Lower bounds from spin-reflection positivity for an eight-site piece of the triangular lattice in the attractive Hubbard model

The sites, with one orbital each, lie on a triangular grid:

   1   2
 3       4   5
   6   7
     8

The nine nearest-neighbour bonds are 1–2, 4–5, 6–7–8, 1–3, 2–4, 3–6, 4–7 and 6–8. The Hamiltonian is H = −t Σ hᵢⱼ + U Σ nᵢ↑nᵢ↓, where hᵢⱼ = Σσ (c†ᵢσ cⱼσ + h.c.) hops along a bond. Here t = 1 and U = −6, so energies are in units of t.

E(N) is the lowest energy of this finite lattice model with N electrons. We certify E(8) and its even neighbours.

Bounds are rounded outwards (lower ones down, upper ones up), unless marked ≈. Differences and percentages come from the printed numbers.

Every multiplet of 8 electrons has a state with four of each spin. Its amplitudes form a 70×70 matrix W, indexed by the up and down occupations a and b. H acts as L(W) = TW + WT + D∘W, where T is the one-body operator for four spinless fermions, ∘ multiplies entries and D(a, b) = −6a·b. So D is minus a Gram matrix.

Replacing a Hermitian W by |W| can't raise that term and changes no other, so some lowest state has W₀ ⪰ 0 (Lieb). If W ≻ 0 and L(W) ⪰ eW, then E(8) tr(W₀W) = tr(W₀L(W)) ≥ e tr(W₀W). This matrix form of Barta's bound needs only 70×70 factorizations for 4,900 amplitudes. The one-electron levels are −2.460, −1.493, −1.237, −0.103, 0.671, 1, 1.518 and 2.103. W = 1 has L(W) = 2T − 24, so the lowest four give e ≈ 2×(−5.293) − 24 = −34.586. The best determinant found gives −26.71167 and a converged Lanczos vector −27.72893. Errors below are measured from the latter, as shares of the correlation energy between the two, 1.01726.

The matrix exp(−βT) is a number-projected BCS state, and multiplying its entries by exp(−gD), a Gutzwiller factor, keeps it positive. With tr W² = 1 and δ = 10⁻⁷ added to the diagonal, the largest e and the Rayleigh quotient bracket E(8) (a dash is below −100):

β | g = 0 | g = 0.05 | g = 0.1 | g = 0.2 | g = 0.3
0.15 | [−30.8, −26.3] | [−31.6, −25.8] | [−32.3, −25.4] | [−33.3, −24.8] | [−33.8, −24.4]
0.3 | [−29.5, −27.17] | [−29.5, −26.93] | [−30.5, −26.4] | [−32.1, −25.5] | [−33.1, −24.9]
0.4 | [−40, −27.16] | [−28.50, −27.25] | [−29.6, −26.94] | [−31.4, −25.9] | [−32.7, −25.1]
0.7 | [–, −26.0] | [−40, −27.17] | [−28.8, −27.49] | [−29.9, −26.83] | [−31.6, −25.8]
1.5 | [–, −24.0] | [−63, −25.9] | [−37.0, −27.09] | [−31.1, −27.41] | [−30.9, −26.4]
3 | [–, −23.2] | [−75, −25.2] | [−47, −26.6] | [−37.0, −27.33] | [−34.0, −26.5]

The best lower bound here, at β = 0.4 and g = 0.05, errs by 76%, and the best upper bound, at β = 0.7 and g = 0.1, by 23%. Lanczos vectors grown from W = 1 needn't be positive, so δ is tuned for their lower bounds.

steps | least eigenvalue of W | δ | E(8) ≥ | error | E(8) ≤ | error
4 | 0.003 | 0.1 | −29.10 | 135% | −27.299 | 42%
8 | −0.006 | 0.03 | −28.66 | 92% | −27.652 | 7.6%
12 | 0.002 | 0.01 | −28.49 | 75% | −27.714 | 1.5%
16 | 0.002 | 0.003 | −28.11 | 37% | −27.7268 | 0.21%
24 | 0.003 | 0.001 | −27.813 | 8.3% | −27.72883 | 0.0098%
32 | 0.002 | 10⁻⁴ | −27.746 | 1.7% | −27.72892 | 0.00098%

After 98 Lanczos steps, W's eigenvalues begin 0.678, 0.327, 0.268, 0.254 and 0.226. With δ = 10⁻⁷ it proves −27.72894 ≤ E(8) ≤ −27.72893, in 0.05 s. Other sectors go the same way.

N | size of W | free electrons | E(N) ≥ | E(N) ≤ | E(N) − E(N − 2)
2 | 8 | −4.920 | −7.7772 | −7.7771 | –
4 | 28 | −7.906 | −14.9045 | −14.9044 | [−7.1274, −7.1272]
6 | 56 | −10.380 | −21.6811 | −21.6810 | [−6.7767, −6.7765]
8 | 70 | −10.586 | −27.7290 | −27.7289 | [−6.0480, −6.0478]
10 | 56 | −9.244 | −33.2972 | −33.2971 | [−5.5683, −5.5681]
12 | 28 | −7.244 | −38.5298 | −38.5296 | [−5.2327, −5.2324]

So at N = 8 the next pair costs 0.4795 to 0.4799 more than the last, against 1.548 for free electrons.